⁴³Sc in the d3/2–f7/2 shell model with a Gaussian force, spin 1/2

⁴³Sc is modelled as five protons and six neutrons outside an inert ³²S core, in the finite basis of the orbits 0d3/2 and 0f7/2 at ε = 0 and 2.9 MeV. They interact only through the force v exp(−r₁₂²/(0.8 b)²), for oscillator orbitals of length b, with v = −40, −40, 0 and 0 MeV in triplet-even, singlet-even, triplet-odd and singlet-odd states. Bound E, the lowest of the 1,979 levels with spin I = 1/2 and either parity.

After allowing for any numerical error, bounds are rounded outwards (lower ones down, upper ones up). Gaps come from the printed numbers, and each set of other percentages is rounded to sum to 100%, counting any unlisted rest.

Diagonal elements of the interaction V, in MeV:
d3/2–d3/2, J = 0…3: −1.56, −1.14, −0.41, −1.56
d3/2–f7/2, J = 2…5: −2.15, −1.00, −0.64, −1.48 (T = 0) and −0.02, −0.28, −0.02, −1.22 (T = 1)
f7/2–f7/2, J = 0…7: −1.91, −1.08, −0.66, −0.68, −0.33, −0.67, −0.22, −1.55
Between J = 0 pairs in d3/2, f7/2, V ≈ [−1.56, −1.52; −1.52, −1.91].

Average over all determinants of protons (d3/2)⁴ (f7/2)¹, neutrons (d3/2)⁴ (f7/2)². Pair counts times means of the unrounded V, isospin 0 then 1, are 10·(−1.4350) + 18·(−0.6048) for d3/2–d3/2, 6·(−1.2408) + 18·(−0.4915) for d3/2–f7/2 and (9/8)·(−1.0732) + 1.875·(−0.3950) for f7/2–f7/2. With Σε = 8.7, this centroid, taken without regard to spin, is −34.78.

H is the sum over 55 pairs of V + (ε₁ + ε₂)/10, whose lowest eigenvalues, with their (J, T), are at least −2.965 (0⁺, 1), −1.860 (2⁻, 0), −1.721 (1⁺, 0) and −1.645 (3⁺, 0). So E ≥ 55·(−2.965) ≥ −163.08. By Sasaki's bound one pair state holds at most (11 − 1)/2 = 5 pairs, so filling the multiplets gives E ≥ 15·(−2.965) + 25·(−1.860) + 15·(−1.721) ≥ −116.79.

Minimizing ⟨H⟩ over two-body density matrices that obey necessary conditions gives a lower bound. Coupled to good angular momentum, the matrix has 24 entries, with ⟨I²⟩ = 3/4 and ⟨T²⟩ ≥ 3/4. D, Q and G require ⟨O†O⟩ ≥ 0 for O = aa, a†a† and a†a, and T1 and T2 require ⟨O†O + OO†⟩ ≥ 0 for a†a†a† and a†a†a, in blocks labelled by the rank, parity and isospin of O. Where a row's optimum clearly violates a block not yet imposed, one is named.
conditions | blocks, largest size | E ≥ | gap | violated eigenvalue | time
D | 16, 2 | −124.22 | 2725% | G(1⁺, 0): −6.0 | 10 ms
DQ | 32, 2 | −118.10 | 2537% | G(1⁺, 0): −3.9 | 30 ms
DG | 40, 2 | −41.66 | 192% | Q(0⁺, 1): −0.068 | 40 ms
DQG | 56, 2 | −41.46 | 186% | T2(3/2⁻, 1/2): −0.078 | 40 ms
+T1 | 89, 7 | −41.11 | 175% | T2(9/2⁻, 1/2): −0.059 | 0.1 s
+T2 | 128, 20 | −40.13 | 145% | – | 0.3 s
From above, diagonalization in the better parity sector (28,188 states, 7 s) gives −35.40. So −40.13 ≤ E ≤ −35.40 MeV, with the lower bound from the +T2 row, whose own certificate isn't printed. Gaps to that upper bound are shares of 3.26 MeV, the depth of V's lowest eigenvalue.

In the trial state, the DQG certificate's squares make up its gap of 6.06 MeV (G 91%, D 7%, Q 2%). Of its 24 G blocks, these matter most. Listed, from unrounded values, are the lowest eigenvalue at the DQ optimum, the MeV lost if the block is dropped, its squares' value in the trial state, and the main transitions in its leading square.
block | eigenvalue | loss | value | transitions
(2⁻, 1) | −0.59 | 2.8 | 0.60 | 93% f7/2→d3/2, 7% d3/2→f7/2
(1⁺, 1) | −1.90 | 1.3 | 1.74 | 57% d3/2→d3/2, 43% f7/2→f7/2
(2⁻, 0) | −2.71 | 0.96 | 0.23 | 92% f7/2→d3/2, 8% d3/2→f7/2
(3⁺, 0) | −3.88 | 0.95 | 1.36 | 97% f7/2→f7/2
(4⁻, 0) | −2.42 | 0.55 | 0.08 | 99% f7/2→d3/2
(5⁺, 0) | −1.41 | 0.52 | 0.31 | 100% f7/2→f7/2
(5⁻, 0) | −2.40 | 0.29 | 0.29 | 88% f7/2→d3/2, 12% d3/2→f7/2
(1⁺, 0) | −3.90 | 0.22 | 0.05 | 98% d3/2→d3/2

The orbits' occupations (uncertified), and the number of pairs in the fullest J = 0 isotriplet:
optimum | d3/2 | f7/2 | pairs
DQ | 4.00 | 7.00 | 32.57
DQG | 7.13 | 3.87 | 3.61
+T1 | 7.21 | 3.79 | 3.59
+T2 | 7.48 | 3.52 | 3.23
diagonalization | 7.73 | 3.27 | 2.95

With ⟨H⟩ ≤ −35.4 added, the last rung proves that the lowest state has, on average, 5.06 to 8.00 nucleons in d3/2 and 2.99 to 5.94 in f7/2.